Particular solutions in a notched hexagon

The vertices are A(0, 0), B(3, 0), C(6, 1), D(7, 3), E(0, 3) and F(1, 2), anticlockwise. Enclose the lowest eigenvalues of the continuum −∇² with hard walls.

Bounds are rounded outwards (lower ones down, upper ones up), and the relative error ε is rounded up.

In polar coordinates about a corner, with θ = 0 on the next side and continuous across the polygon, write [ν] = J_ν(1.27r) sin νθ. If ν is a multiple of 180°/angle, this vanishes on both adjacent sides. The sum u of the terms below solves −∇²u = 1.27²u exactly, and is fitted to be small on the walls. Every fit starts from an accurate finite-element estimate of the level.

corner | angle | terms | r, θ at (3, 1.5) | value there
A | 63.43° | −0.69[2.838] | 3.354, 26.6° | −0.290
B | 161.57° | 1[1.114] − 0.36[2.228] − 0.13[3.342] | 1.500, 71.6° | 0.531
C | 135° | 0.52[4/3] − 0.18[8/3] | 3.041, 107.1° | 0.128
D | 63.43° | 1.08[2.838] | 4.272, 20.6° | 0.209
E | 45° | −0.79[4] | 3.354, 18.4° | −0.241
F | 251.57° | 0.76[0.716] + 0.5[1.431] − 0.32[2.147] − 0.65[2.862] + 0.44[3.578] | 2.062, 102.5° | 0.662

side | u at its midpoint, corner by corner | proved bound on its size along the side
AB | −0.022 − 0.311 + 0.241 + 0.095 = 0.003 | 0.026
BC | −0.0282 + 0.3556 − 0.1892 − 0.1247 = 0.0135 | 0.019
CD | 0.1098 − 0.1163 + 0.0822 − 0.0773 = −0.0016 | 0.0098
DE | −0.063 − 0.036 + 0.078 + 0.016 = −0.005 | 0.021
EF | 0.180 − 0.059 − 0.078 − 0.062 = −0.019 | 0.021
FA | 0.1825 − 0.0657 − 0.1719 + 0.0564 = 0.0013 | 0.018

On the disc of radius 1.4 about (3, 1.5), the angular mean of u is 0.999 J₀(1.27r), whose square integrates to 0.999²π×1.4²(J₀² + J₁²), with J₀ = 0.353 and J₁ = 0.581 at the rim. So ‖u‖ ≥ 1.68. Then ε = (wall maximum)√area/‖u‖ ≤ 0.026√16/1.68 ≤ 0.062, and Moler–Payne puts a level between 1.27²/(1 ± ε), in [1.51, 1.72]. It is λ₁, since finite elements prove λ₂ ≥ 2.71. Longer sums, with the wavenumber refitted, give:

terms | relative error ε | lower | upper | time
16 | 0.072 | 1.49 | 1.74 | 0.2 s
24 | 0.013 | 1.601 | 1.644 | 0.3 s
32 | 0.0031 | 1.617 | 1.628 | 0.5 s
40 | 0.0011 | 1.6205 | 1.6242 | 0.6 s
48 | 0.00036 | 1.6217 | 1.6230 | 0.7 s

With one corner left out and all 32 terms placed at the others, ε is 0.23 without F (ν = 0.716), 0.041 without B (ν = 1.114), 0.018 without C (ν = 4/3), 0.0018 without A (ν = 2.838), 0.0016 without D (ν = 2.838) and 0.0014 without E (ν = 4).

Higher levels are enclosed in the same way, and numbered by finite-element bounds on their neighbours.

level | the one before ≤ | the next ≥ | ε, 48 terms | enclosure
2 | 1.63 | 4.19 | 0.00067 | 2.7335 to 2.7372
3 | 2.74 | 5.08 | 0.0012 | 4.248 to 4.259
4 | 4.26 | 6.11 | 0.0012 | 5.151 to 5.164